First hole band in a continuum model of twisted bilayer MoSe₂ at 2°, with a 2 meV bias

Take a moiré period of 9.4 nm and a mass of 0.6 mₑ, rounded so that a wave p = (h, j), in reciprocal vectors 60° apart, costs 38|p|² = 38(h² + hj + j²) meV. Summing over g = (1, 0), (−1, 1), (0, −1), and with illustrative couplings, one valley's holes see −30 Σ cos(g·r + 50°) + 1 in layer 1 and −30 Σ cos(g·r − 50°) − 1 in layer 2. Tunnelling out of layer 2 multiplies by −6 Σ exp(iq·r), over q = (−1/3, −1/3), (2/3, −1/3), (−1/3, 2/3). Bloch vector k has p = k + G + K in layer 1 and k + G − K in layer 2, with K = (1/3, 1/3). G is any reciprocal vector. With bands E₁(k) ≤ E₂(k) ≤ …, bound the first one's width W and the gap Δ = min E₂ − max E₁, and test whether the band is topological.

Bounds not marked as approximate are rounded outwards (lower ones down, upper ones up), scaled squared distances up and margins down. Percentages and bounds on W and Δ come from the printed numbers.

The potential is at least −58.9 and the tunnelling at most 18 in norm, so H ≥ 38|p|² − 76.9. Using that on the waves beyond a cutoff, in the Schur complement, gives a lower matrix to set against Ritz's. At Γ and ±K, combine each wave with its turns by 120°, which takes (1, 0) to (−1, 1), and by 240°, weighted by 1, ωᵐ and ω²ᵐ, with ω = exp(2πi/3). H conserves this rotation index m, and the waves with |p|² ≤ 1/3 give these small matrices:

k | m | layer: diagonal entry | size of coupling | lowest level ≤ | with more waves
Γ | 0 | 1: 38/3 + 1 − 30 cos 50° ≈ −5.617; 2: 38/3 − 1 − 30 cos 50° ≈ −7.617 | 12 | −18.65 | [−31.71, −31.70]
Γ | 1 | 1: 38/3 + 1 − 30 cos 170° ≈ 43.21; 2: 38/3 − 1 − 30 cos 170° ≈ 41.21 | 6 | 36.13 | [3.60, 3.61]
Γ | 2 | 1: 38/3 + 1 − 30 cos 290° ≈ 3.41; 2: 38/3 − 1 − 30 cos 290° ≈ 1.41 | 6 | −3.67 | [−8.31, −8.30]
K | 0 | 1: 38/3 + 1 − 30 cos 50° ≈ −5.62; 2: −1 | 6√3 | −13.95 | [−32.73, −32.72]
K | 1 | 1: 38/3 + 1 − 30 cos 290° ≈ 3.41 | – | 3.41 | [−4.25, −4.24]
K | 2 | 1: 38/3 + 1 − 30 cos 170° ≈ 43.211 | – | 43.22 | [5.68, 5.69]
−K | 0 | 1: 1; 2: 38/3 − 1 − 30 cos 50° ≈ −7.617 | 6√3 | −14.55 | [−32.55, −32.54]
−K | 1 | 2: 38/3 − 1 − 30 cos 290° ≈ 1.41 | – | 1.41 | [−5.98, −5.97]
−K | 2 | 2: 38/3 − 1 − 30 cos 170° ≈ 41.211 | – | 41.22 | [5.31, 5.32]

In the whole zone |k| ≤ 1/√3, and one lower matrix serves for all levels below −4 if the omitted waves lie higher:

waves | omitted waves at least | upper − lower for E₁ and E₂ at the corners
24 | 38(√(13/3) − 1/√3)² − 76.9 ≈ 9 | up to about 26
42 | 38(√(19/3) − 1/√3)² − 76.9 ≈ 66 | up to about 0.45
72 | 38(√(31/3) − 1/√3)² − 76.9 ≈ 187 | up to about 0.0074
108 | 38(√(49/3) − 1/√3)² − 76.9 ≈ 379 | up to about 4.2×10⁻⁵

The rotations and a mirror with complex conjugation leave 1/6 of the zone, a triangle with corners Γ = (0, 0), K′ = (2/3, −1/3) and K = (1/3, 1/3) (K′ is equivalent to −K). Cut it into cells, and let μ ≤ E₁ be the lower matrix's least eigenvalue. For any point c, μ − 38|k − c|² is concave in k, so its least value at the corners bounds the whole cell. With rounded entries, four triangles give E₁ ≥ −34.88:

corners | μ there | c | 38 × squared distance to c | least difference
Γ, (1/3, −1/6), (1/6, 1/6) | −31.71, −32.21, −32.27 | (0.19, 0) | 1.38, 0.93, 0.93 | −33.20
(1/6, 1/6), (1/3, −1/6), K | −32.27, −32.21, −32.73 | (0.33, 0.1) | 0.77, 2.67, 2.10 | −34.88
(1/3, −1/6), (1/2, 0), K | −32.21, −32.54, −32.73 | (0.33, 0.1) | 2.67, 0.84, 2.10 | −34.88
(1/3, −1/6), K′, (1/2, 0) | −32.21, −32.55, −32.54 | (0.52, −0.17) | 1.31, 0.93, 0.99 | −33.53

From above, freeze each cell's lowest state at its centre. Its energy is convex in k, so the corners prove E₁ ≤ −29.52:

corners | frozen state's energy there
Γ, (1/3, −1/6), (1/6, 1/6) | −30.47, −31.04, −31.08
(1/6, 1/6), (1/3, −1/6), K | −31.92, −29.52, −30.49
(1/3, −1/6), (1/2, 0), K | −29.69, −32.22, −30.32
(1/3, −1/6), K′, (1/2, 0) | −31.25, −31.54, −31.45

E₂ is bounded from below like E₁, after adding to the lower matrix a large multiple of the projector on the centre's lowest state, which has rank one. Conversely, E₁ ≤ −32.7203 at K, E₁ ≥ −31.7040 at Γ and E₂ ≤ −8.3043 at Γ, so Δ ≤ 23.3997 and W ≥ 1.0163. The slack is the distance to that, as a share of it. Now bisect the worst cell repeatedly, each half keeping its parent's bound if that is better. Here the corner values and distances aren't rounded.

triangles, at most | min E₁ ≥ | max E₁ ≤ | min E₂ ≥ | W ≤ | slack | time
4 | −34.85 | −29.52 | −9.35 | 5.33 | 424% | 0.3 s
16 | −33.10 | −31.41 | −8.35 | 1.69 | 66% | 1.2 s
64 | −32.7209 | −31.7034 | −8.3044 | 1.0175 | 0.12% | 4.7 s

So 1.0163 ≤ W ≤ 1.0175 and 23.3990 ≤ Δ ≤ 23.3997 meV. The band is isolated, with Δ/W ≥ 22, and has m = 0, 0 and 0 at Γ, K and −K. Up to sign, their sum is the Chern number modulo 3, so that is a multiple of 3, perhaps zero.

As the phase varies from its 50°, these are the lowest state's m and the least margin by which it lies below the next:

phase | Γ | K | −K
10° | 0, by 31 | 0, by 31 | 0, by 31
40° | 0, by 30 | 0, by 29 | 0, by 29
70° | 2, by 2.7 | 0, by 7.8 | 0, by 4.5
100° | 2, by 3.1 | 0, by 2.7 | 1, by 1.2
130° | 2, by 3.1 | 0, by 2.5 | 1, by 1.4
160° | 2, by 4.4 | 0, by 3.6 | 1, by 0.27

So bands 1 and 2 touch at Γ between 40 and 70°, and at −K between 70 and 100°.